Lower bounds from spin-reflection positivity for a 16-site piece of the square lattice in the attractive Hubbard model

The sites, with one orbital each, lie on a square grid:

     1   2   3   4   5
 6   7   8   9  10  11  12
13  14              15  16

The 21 nearest-neighbour bonds are 1–2–3–4–5, 6–7–…–12, 13–14, 15–16, 1–7, 2–8, 3–9, 4–10, 5–11, 6–13, 7–14, 11–15 and 12–16. The Hamiltonian is H = −Σ tᵢⱼhᵢⱼ + U Σ nᵢ↑nᵢ↓, where hᵢⱼ = Σσ (c†ᵢσ cⱼσ + h.c.) hops along a bond. The hopping tᵢⱼ is 0.3 on the diagonals 1–6, 1–8, 2–7, 2–9, 3–8, 3–10, 4–9, 4–11, 5–10, 5–12, 6–14, 7–13, 8–14, 10–15, 11–16 and 12–15, and 1 on the other bonds, with U = −8.

E(N) is the lowest energy of this finite lattice model with N electrons. We certify E(4) and its even neighbours.

Bounds are rounded outwards (lower ones down, upper ones up), unless marked ≈. Differences and percentages come from the printed numbers, and errors marked < are rounded up.

Every multiplet of 4 electrons has a state with two of each spin. Its amplitudes form a 120×120 matrix W, indexed by the up and down occupations a and b. H acts as L(W) = TW + WT + D∘W, where T is the one-body operator for two spinless fermions, ∘ multiplies entries and D(a, b) = −8a·b. So D is minus a Gram matrix.

Replacing a Hermitian W by |W| can't raise that term and changes no other, so some lowest state has W₀ ⪰ 0 (Lieb). If W ≻ 0 and L(W) ⪰ eW, then E(4) tr(W₀W) = tr(W₀L(W)) ≥ e tr(W₀W). This matrix form of Barta's bound needs only 120×120 factorizations for 14,400 amplitudes. The one-electron levels are −3.453, −2.954, −2.190, −1.414, −0.657, −0.168, 0, 0.313, 0.396, 0.600, 0.899, 1.252, 1.414, 1.750, 1.958 and 2.256. W = 1 has L(W) = 2T − 16, so the lowest two give e ≈ 2×(−6.407) − 16 = −28.814. The best determinant found gives −18.45481 and a converged Lanczos vector −19.71574. Errors below are measured from the latter, as shares of the correlation energy between the two, 1.26093.

The matrix exp(−βT) is a number-projected BCS state, and multiplying its entries by exp(−gD), a Gutzwiller factor, keeps it positive. With tr W² = 1 and δ = 10⁻⁷ added to the diagonal, the largest e and the Rayleigh quotient bracket E(4) (a dash is below −100):

β | g = 0 | g = 0.05 | g = 0.1 | g = 0.2 | g = 0.3
0.1 | [−24.7, −17.8] | [−25.8, −17.3] | [−26.7, −16.9] | [−27.8, −16.4] | [−28.4, −16.1]
0.2 | [−21.9, −18.86] | [−23.4, −18.3] | [−24.7, −17.7] | [−26.7, −16.8] | [−27.8, −16.4]
0.3 | [−27.0, −19.13] | [−21.6, −18.97] | [−23.1, −18.4] | [−25.6, −17.2] | [−27.2, −16.6]
0.5 | [−64, −18.3] | [−25.1, −19.26] | [−20.9, −19.22] | [−23.8, −18.0] | [−26.1, −17.0]
1 | [–, −16.2] | [−39, −18.1] | [−24.6, −19.27] | [−22.0, −18.96] | [−24.4, −17.6]
2 | [–, −15.4] | [−48, −17.1] | [−31, −18.6] | [−27.5, −19.12] | [−27.8, −17.9]

The best lower bound here, at β = 0.5 and g = 0.1, errs by 94%, and the best upper bound, at β = 1 and g = 0.1, by 35%. Lanczos vectors grown from W = 1 needn't be positive, so δ is tuned for their lower bounds.

steps | least eigenvalue of W | δ | E(4) ≥ | error | E(4) ≤ | error
4 | 0.01 | 0.03 | −21.06 | 107% | −19.270 | 35%
8 | −0.02 | 0.1 | −22.45 | 217% | −19.649 | 5.3%
12 | −0.001 | 0.01 | −22.59 | 228% | −19.7067 | 0.72%
16 | −5×10⁻⁴ | 0.003 | −20.61 | 71% | −19.7146 | 0.090%
24 | 3×10⁻⁴ | 10⁻⁴ | −19.87 | 12% | −19.71572 | 0.0016%
32 | 2×10⁻⁴ | 3×10⁻⁵ | −19.754 | 3.0% | −19.71574 | <0.0008%

After 81 Lanczos steps, W's eigenvalues begin 0.632, 0.329, 0.285, 0.207 and 0.206. With δ = 10⁻⁹ it proves −19.71575 ≤ E(4) ≤ −19.71574, in 0.07 s. Other sectors go the same way.

N | size of W | free electrons | E(N) ≥ | E(N) ≤ | E(N) − E(N − 2)
2 | 16 | −6.906 | −9.9679 | −9.9677 | –
4 | 120 | −12.814 | −19.7158 | −19.7157 | [−9.7481, −9.7478]
6 | 560 | −17.194 | −28.9879 | −28.9878 | [−9.2722, −9.2720]

So at N = 4 the next pair costs 0.4756 to 0.4761 more than the last, against 1.528 for free electrons.